Testing the largest local energy for a well between two plateaus

(a) A particle on the line has H = −d²/dx² + V with V = −(1/2) tanh³x + 8 tanh²x (ħ²/2m = 1). E₀ is its lowest energy. Put t = tanh x ∈ (−1, 1), so that t′ = 1 − t² and V = 8t² − t³/2, which tends to 17/2 on the left and 15/2 on the right. Let φ > 0 have −φ′/φ = W, where W = −3t/2 − 4. Prove or refute the claim E₀ ≤ sup Hφ/φ.
(b) A particle on the line has H = −d²/dx² + V with V = −(1/2) tanh³x + 12 tanh²x (ħ²/2m = 1). Put t = tanh x ∈ (−1, 1), so that t′ = 1 − t² and V = 12t² − t³/2, which tends to 25/2 on the left and 23/2 on the right. Let φ > 0 have −φ′/φ = W, where W = −t/2 − 4. The rest is as in (a).
(c) A particle on the line has H = −d²/dx² + V with V = −(1/2) tanh³x + 20 tanh²x (ħ²/2m = 1). Put t = tanh x ∈ (−1, 1), so that t′ = 1 − t² and V = 20t² − t³/2, which tends to 41/2 on the left and 39/2 on the right. Let φ > 0 have −φ′/φ = W, where W = 4t − 1/2. The rest is as in (a).

Bounds are rounded outwards (lower ones down, upper ones up). Gaps and percentages come from the rounded numbers as printed.

(a) The local energy is U = Hφ/φ = V + W′ − W². Here
  W′ = 3t²/2 − 3/2 and W² = 9t²/4 + 12t + 16
  U = −t³/2 + 29t²/4 − 12t − 35/2
  9/4 − U = t³/2 − 29t²/4 + 12t + 79/4 = (t + 1)[(1 − t)(29/4 − t/2) + 25/2] ≥ 0
so sup U ≤ 9/4 = 2.25. That would bound E₀ if φ were a trial state, but it is not normalizable.

The other half of Barta's inequality, E₀ ≥ inf U, holds for any other W too, and needs no decay. With W = bt³ + at, U = −b²t⁶ − (2ab + 3b)t⁴ − t³/2 + (−a² − a + 3b + 8)t² + a, and inf U is largest near a = 2.32 and b = −0.0524. For W = 37t/16 − t³/20,
  W′ = 3t⁴/20 − 197t²/80 + 37/16 and W² = t⁶/400 − 37t⁴/160 + 1369t²/256
  U = −t⁶/400 + 61t⁴/160 − t³/2 + 243t²/1280 + 37/16
  U − 37/16 = −t⁶/400 + 61t⁴/160 − t³/2 + 243t²/1280 = (80/243)t²(t − 243/320)² + (1/400)t⁴(t + 1)(1 − t) + 9629t⁴/194400 ≥ 0
so E₀ ≥ 37/16 > 2.312. That exceeds 9/4, so the claim is false.

Upper bound. Take ψ = χ = sech²x, so that ψ′/χ = −2t. Averaging over the normalized χ², (n + 4)⟨tⁿ⁺¹⟩ = n⟨tⁿ⁻¹⟩, so ⟨t²⟩ = 1/5 and ⟨t³⟩ = 0. Then
  kinetic = ⟨4t²⟩ = 4/5
  potential = ⟨−t³/2 + 8t²⟩ = 8/5
and E₀ ≤ 4/5 + 8/5 = 12/5 = 2.4.

So 2.312 ≤ E₀ ≤ 2.400, a gap of 3.7% of the zero-point energy. Numerically (uncertified) E₀ ≈ 2.3701. On the same scale the lower bound misses it by 2.5%, and the upper by 1.3%.

(b) Here
  W′ = t²/2 − 1/2 and W² = t²/4 + 4t + 16
  U = −t³/2 + 49t²/4 − 4t − 33/2
  1/4 − U = t³/2 − 49t²/4 + 4t + 67/4 = (t + 1)[(1 − t)(49/4 − t/2) + 9/2] ≥ 0
so sup U ≤ 1/4 = 0.25. That would bound E₀ if φ were a trial state, but it is not normalizable.

With W = at, U = −t³/2 + (−a² − a + 12)t² + a, and inf U is largest near a = 2.93. For W = 29t/10,
  W′ = 29/10 − 29t²/10 and W² = 841t²/100
  U = −t³/2 + 69t²/100 + 29/10
  U − 29/10 = 69t²/100 − t³/2 = t²(69/100 − t/2) ≥ 0
so E₀ ≥ 29/10 = 2.9. That exceeds 1/4, so the claim is false.

Upper bound. Take ψ = χ = sech³x, so that ψ′/χ = −3t. Averaging over the normalized χ², (n + 6)⟨tⁿ⁺¹⟩ = n⟨tⁿ⁻¹⟩, so ⟨t²⟩ = 1/7 and ⟨t³⟩ = 0. Then
  kinetic = ⟨9t²⟩ = 9/7
  potential = ⟨−t³/2 + 12t²⟩ = 12/7
and E₀ ≤ 9/7 + 12/7 = 3.

So 2.900 ≤ E₀ ≤ 3.000, a gap of 3.3% of the zero-point energy. Numerically (uncertified) E₀ ≈ 2.9990. On the same scale the lower bound misses it by 3.3%, and the upper by 0.033%.

(c) Here
  W′ = 4 − 4t² and W² = 16t² − 4t + 1/4
  U = −t³/2 + 4t + 15/4
  29/4 − U = t³/2 − 4t + 7/2 = (1 − t)[(1 − t)(t/2 + 1) + 5/2] ≥ 0
so sup U ≤ 29/4 = 7.25. As W runs from −9/2 to 7/2, φ decays and its energy is an average of U, and the claim is true.

With W = bt³ + at, U = −b²t⁶ − (2ab + 3b)t⁴ − t³/2 + (−a² − a + 3b + 20)t² + a, and inf U is largest near a = 3.97 and b = −0.0437. For W = 119t/30 − 13t³/300,
  W′ = 13t⁴/100 − 1229t²/300 + 119/30 and W² = 169t⁶/90000 − 1547t⁴/4500 + 14161t²/900
  U = −169t⁶/90000 + 533t⁴/1125 − t³/2 + 38t²/225 + 119/30
  U − 119/30 = (225/608)t²(t − 152/225)² + (169/90000)t⁴(t + 1)(1 − t) + 38697t⁴/380000 ≥ 0
so E₀ ≥ 119/30 > 3.966.

Upper bound. Take ψ = χ = sech⁴x, so that ψ′/χ = −4t. Averaging over the normalized χ², (n + 8)⟨tⁿ⁺¹⟩ = n⟨tⁿ⁻¹⟩, so ⟨t²⟩ = 1/9 and ⟨t³⟩ = 0. Then
  kinetic = ⟨16t²⟩ = 16/9
  potential = ⟨−t³/2 + 20t²⟩ = 20/9
and E₀ ≤ 16/9 + 20/9 = 4.

So 3.966 ≤ E₀ ≤ 4.000, a gap of 0.85% of the zero-point energy. Numerically (uncertified) E₀ ≈ 3.9996. On the same scale the lower bound misses it by 0.84%, and the upper bounds 7.250 and 4.000 by 81% and 0.010%.